Weighted cluster bounds for the infinite-U Hubbard model on a two-dimensional net with 10-rings and three sites per cell at n = 1/3

Spin-½ electrons move on an infinite two-dimensional lattice with sites A, B and C in each cell, and the operators c are projected so that no site is doubly occupied. Each cell's bonds, with the far end's cell offset in brackets, are of three types:
  α: A–C
  β: B–C, C–B(0,1)
  γ: A–A(1,1)
Coordination numbers are 3 for A and C, and 2 for B.

  H = −Σ_bonds t T_ij,

with T_ij = Σ_σ (c†_iσ c_jσ + h.c.) and n_i = n_i↑ + n_i↓. Here t = 1. There are n = 1/3 electrons per site, or 1 per cell, and e is the ground-state energy per site. How well do clusters of 2 to 10 sites bound e from below?

Bounds are rounded outwards (lower ones down, upper ones up), and levels are rounded down unless marked “about”. Unless stated otherwise, gaps and percentages come from the printed numbers.

Single bonds. Sharing each site's terms equally among its bonds writes H − μ Σ n_i, with μ = −2.5, as a sum of two-site operators h.
  α, 1 per cell (1 = A, 2 = C): h = −T_12 + (5/6)(n_1 + n_2). With N = 0 to 2 electrons the lowest levels are 0, −1/6 and 5/3.
  β, 2 per cell (1 = B, 2 = C): h = −T_12 + 1.25 n_1 + (5/6) n_2. The levels are 0, 25/24 − (1/24)√601 ≥ 0.0201 and 25/12.
  γ, 1 per cell (1 = A, 2 = A): the same h as α.
A cell has ⟨Σ n_i⟩ = 1, so e ≥ [−0.1667 + 2 × (0) − 0.1667 − 2.5]/3 ≥ −0.9445.

Upper bounds come from trial states. Uncorrelated sites, filled at random, have energy 0. A Fermi sea with one fixed spin direction on each site (a net spin of 0.17 per site) gives e ≤ −0.6319. Separate strips holding 15/16 of the bonds, in matrix-product states of bond dimension 50, give e ≤ −0.6048. A gap is the distance from a lower bound to −0.6319, relative to the energy 0.6319 gained over the uncorrelated sites.

Anderson's clusters. Averaging a ground state over the lattice's symmetries keeps its energy and gives equivalent terms equal means. So if a cluster operator h has the same total coefficient, for each type of term, as one cell of H − μ Σ n_i, then 3e − μ = ⟨h⟩, which is at least the lowest level λ of h over all sectors of particle number and Sᶻ. Each bound has its own best μ, and a cluster's means refer to a mixture of the lowest states of h with the right density. Several clusters (I, II, …) may share h, and then their λ add. In equal sharing, each of them counts once for every symmetric copy that it has per cell. The table gives the lower bound on e when each total is shared equally, and when the shares are optimized. Sites are named by position, so B10 is site B of cell (1,0).
row | sites | shape | bonds | largest sector | equal weights | optimized | gap | seconds
(a) | A00 B00 C00; A00 C00 A11 | path; path | 1α 1β; 1α 1γ | 6 | −1.0345 | −0.8932 | 41% | <0.1
(b) | A00 B00 C00 A11 | path | 1α 1β 1γ | 12 | −0.8216 | −0.8154 | 29% | <0.1
(c) | A00 B00 C00 A11 C11 | path | 2α 1β 1γ | 30 | −0.9083 | −0.8145 | 29% | <0.1
(d) | A00 B00 C00 B01 A11 | tree | 1α 2β 1γ | 30 | −0.7746 | −0.7719 | 22% | <0.1
(e) | A00 B00 C00 A11 B11 C11 | path | 2α 2β 1γ | 90 | −0.8145 | −0.8145 | 29% | <0.1
(f) | A00 A11 B11 C11 B12 A22 | tree | 1α 2β 2γ | 90 | −0.7748 | −0.7584 | 20% | 0.1
(g) | A00 B00 C00 B01 A11 B11 C11 | tree | 2α 3β 1γ | 210 | −0.7827 | −0.7707 | 22% | 0.2
(h) | A00 C10 A11 B11 C11 B12 A22 | tree | 1α 3β 2γ | 210 | −0.7708 | −0.7242 | 15% | 0.2
(i) | A00 B00 C00 B01 A11 B11 C11 B12 | tree | 2α 4β 1γ | 560 | −0.7592 | −0.7592 | 20% | 0.2
(j) | A00 C10 A11 B11 C11 B12 C12 A22 | tree | 1α 4β 2γ | 560 | −0.7660 | −0.7127 | 13% | 0.3
(k) | A00 C00 A01 B01 C01 A11 C11 A12 B12 | path | 3α 3β 2γ | 1680 | −0.7916 | −0.7692 | 22% | 2
(l) | A00 A10 B10 C10 A11 B11 C11 B12 A22 | tree | 2α 4β 2γ | 1680 | −0.7659 | −0.7209 | 14% | 1
(m) | A00 C00 A01 B01 C01 A11 C11 A12 B12 C12 | 10-ring | 4α 4β 2γ | 4200 | −0.7608 | −0.7608 | 20% | 1
(n) | A00 A10 B10 C10 A11 B11 C11 B12 C12 A22 | tree | 2α 5β 2γ | 4200 | −0.7703 | −0.7103 | 12% | 8
With equal weights (c), (e), (f), (g), (k), (l), (m) and (n) each lose to some smaller cluster. Optimized, (f) with 6 sites beats every equal-weight row. At equal size, optimized (n) beats (m) despite having fewer bonds.

Number the sites as listed, from 1. Row (a) has bonds α 13, β 23 in I and α 12, γ 13 in II. Its optimized weights, at μ = −1.69, round to
  h on I = −0.45 T_13 − 2 T_23 − 0.05 n_1 + 1.69 n_2 + 1.64 n_3.
  h on II = −0.55 T_12 − T_13 + 1.18 n_1 + 0.56 n_3 + 0.05 n_2.
With 0, 1, 2, … electrons the lowest levels are about 0.00, −0.550, −0.41, 3.28 on I; 0.00, −0.439, −0.23, 1.79 on II. The proved minima give e ≥ [−0.5503 − 0.4392 − 1.69]/3 ≥ −0.8932.

Row (d) has bonds α 13, β 23 34, γ 15. Its optimized weights, at μ = −1.54, round to
  h = −T_13 − 2(T_23 + T_34)/2 − T_15 + 0.92 n_1 + 0.62 n_5 + 1.54(n_2 + n_4)/2 + 1.54 n_3.
The levels are about 0.00, −0.776, −0.775, −0.01, 1.60, 4.62. The proved minimum gives e ≥ [−0.7756 − 1.54]/3 ≥ −0.7719.

Row (f) has bonds α 24, β 34 45, γ 12 26. Its optimized weights, at μ = −1.62, round to
  h = −T_24 − 2(T_34 + T_45)/2 − (T_12 + T_26)/2 + 0.68(n_1 + n_6)/2 + 0.94 n_2 + 1.62(n_3 + n_5)/2 + 1.62 n_4.
The levels are about 0.00, −0.657, −0.655, −0.28, 0.46, 1.82, 4.86. The proved minimum gives e ≥ [−0.6568 − 1.62]/3 ≥ −0.7590. A separate certificate, not shown, has less rounded coefficients, and its own minimum over all particle numbers gives −0.7584.

Row (j) has bonds α 35, β 24 45 56 67, γ 13 38. In its certificate, at μ = −1.08, h is the sum over rows of the coefficient times the average of the operators.
operators | equal share | mean at equal shares (uncertified) | optimized coefficient, rounded
T_ij on β bonds, total −2:
  T_24, T_67 | 1/2 | 0.68 | −0.55
  T_45, T_56 | 1/2 | 0.44 | −1.45
n_i on A, total 1.08:
  n_1, n_8 | 2/3 | 0.16 | 0.2
  n_3 | 1/3 | 0.48 | 0.88
n_i on C, total 1.08:
  n_2, n_7 | 2/3 | 0.36 | 0.22
  n_5 | 1/3 | 0.42 | 0.86
The terms that leave no choice add −T_35 − (T_13 + T_38)/2 + 1.08(n_4 + n_6)/2.
The levels are about 0.00, −0.82, −1.058, −1.058, −1.00, −0.77, −0.15, 0.94, 3.24. The proved minimum gives e ≥ [−1.0580 − 1.08]/3 ≥ −0.7127. Equal weights let ⟨n_3⟩ exceed ⟨n_1⟩ by 0.32, and the optimum brings both to about 0.33.

Reweighting (j) gains 0.0533, or 40% of its gap at equal weights. By the unrounded bounds of separate runs, reweighting only n_i gives 69% of that gain and only T_ij gives 23%.

The gap 0.0808 of (j) splits among the terms of H by the difference of their uncertified means:
term | coefficient per site | mean in the bound | in the best trial state | part of the gap
T_ij on α bonds | −1/3 | 0.5294 | 0.4706 | 0.020
T_ij on β bonds | −2/3 | 0.5255 | 0.4923 | 0.022
T_ij on γ bonds | −1/3 | 0.5575 | 0.4407 | 0.039

Result: −0.7103 ≤ e ≤ −0.6319, a gap of 12%. The lower bound comes from row (n), by a separate certificate that is not shown.